A Delsarte–Yudin test of the axes through an eigenspace embedding of the Clebsch graph as a ground state of exp(−2r)/r on ℝP⁴

N = 16 undirected axes in ℝ⁵ act as classical particles. Two at an angle θ have the distance r = sin θ. The energy E sums exp(−2r)/r over all 120 pairs, and E₀ is its minimum. The candidate is the axes through the vertices of the Clebsch graph, which is distance-regular with intersection array {5, 4; 1, 2}, projected on the eigenspace −3 of its adjacency matrix and normalized.

Bounds are rounded outwards (lower ones down, upper ones up). Unlike other decimals, differences from a bound (also as percentages) use its printed value.

A vertex has 5, 10 others at graph distances 1, 2. The eigenvalue equation for the inner products t_i at distance i reads 5t₁ = −3, 1 + 4t₂ = −3t₁, so they are −3/5, 1/5. Their squares sum to 16/5 over all vertices, which confirms the dimension 16/(16/5) = 5. For axes these inner products are squared.

Write exp(−2r)/r as f(t), with t = cos²θ. The zonal polynomials of ℝP⁴ are P₁ = (5t − 1)/4, P₂ = (21t² − 14t + 1)/8, P₃ = (429t³ − 495t² + 135t − 5)/64, … Decimals are calculated from unrounded values, and then rounded.
t | partners n | f | P₁ | P₂ | P₃
1/25 | 10 | 0.143822 | −1/5 | 37/625 | −89/15625
9/25 | 5 | 0.252371 | 1/5 | −103/625 | −131/15625
So E/N = ½ Σ n f = 1.35004. The candidate's structure factors S_k = 1 + Σ n P_k are S₁ = 0, S₂ = 96/125, S₃ = 2816/3125, so it's a 1-design. Any configuration's S_k are sums of squares, and for h = Σ c_k P_k,
2E/N = 16c₀ − h(1) + Σ n (f − h) + Σ_(k≥1) c_k S_k.
A bound needs h ≤ f and c₁, c₂, … ≥ 0.

Interpolating f at its own 1/25, 1/25, 9/25, 9/25 gives Newton coefficients 0.143822, 0.221695, 0.367253, 0.545817, and h = 0.213894 + 0.433388 P₁ + 0.288336 P₂ + 0.0814272 P₃. It proves E₀/N ≥ 1.2026, and misses the candidate by (c₂S₂ + c₃S₃)/2 ≈ 0.147.

In an ideal 2-design, the 15 partners would have Σt = 11/5, Σt² = 13/35. Radau quadrature puts them at 0 and the root of 77t − 13, with weights 1.97, 13.03. The divided differences of f at 0, 13/77, 13/77 are
order 0: 0.135335, 0.177123, 0.177123
order 1: 0.247515, 0.300832
order 2: 0.315804
Newton's products expand as
t = 1/5 + (4/5) P₁
t(t − 13/77) = 4/77 + (92/231) P₁ + (8/21) P₂
So h = 0.201244 + 0.323787 P₁ + 0.120306 P₂. The slack f − h = t(t − 13/77)² f⁽³⁾(ξ)/6 is nonnegative, like every derivative of f. Hence E₀/N ≥ (16c₀ − h(1))/2 ≈ (16 × 0.201244 − 0.645337)/2, and
1.2872 ≤ E₀/N ≤ 1.3501.

These bounds differ by 0.0629, which is 16% of the 0.386 saved over random positions. Of the slack, 1.7% comes from t = 1/25, 24.7% from t = 9/25 and 73.6% from S₂. The candidate is not a ground state: numerical descent reaches a verified E/N ≤ 1.2883, which is below the candidate's E/N by 0.0617, or 98% of the gap. So 1.2872 ≤ E₀/N ≤ 1.2883.

Lower degrees give 1.279 (degree 1, contacts at 0.147).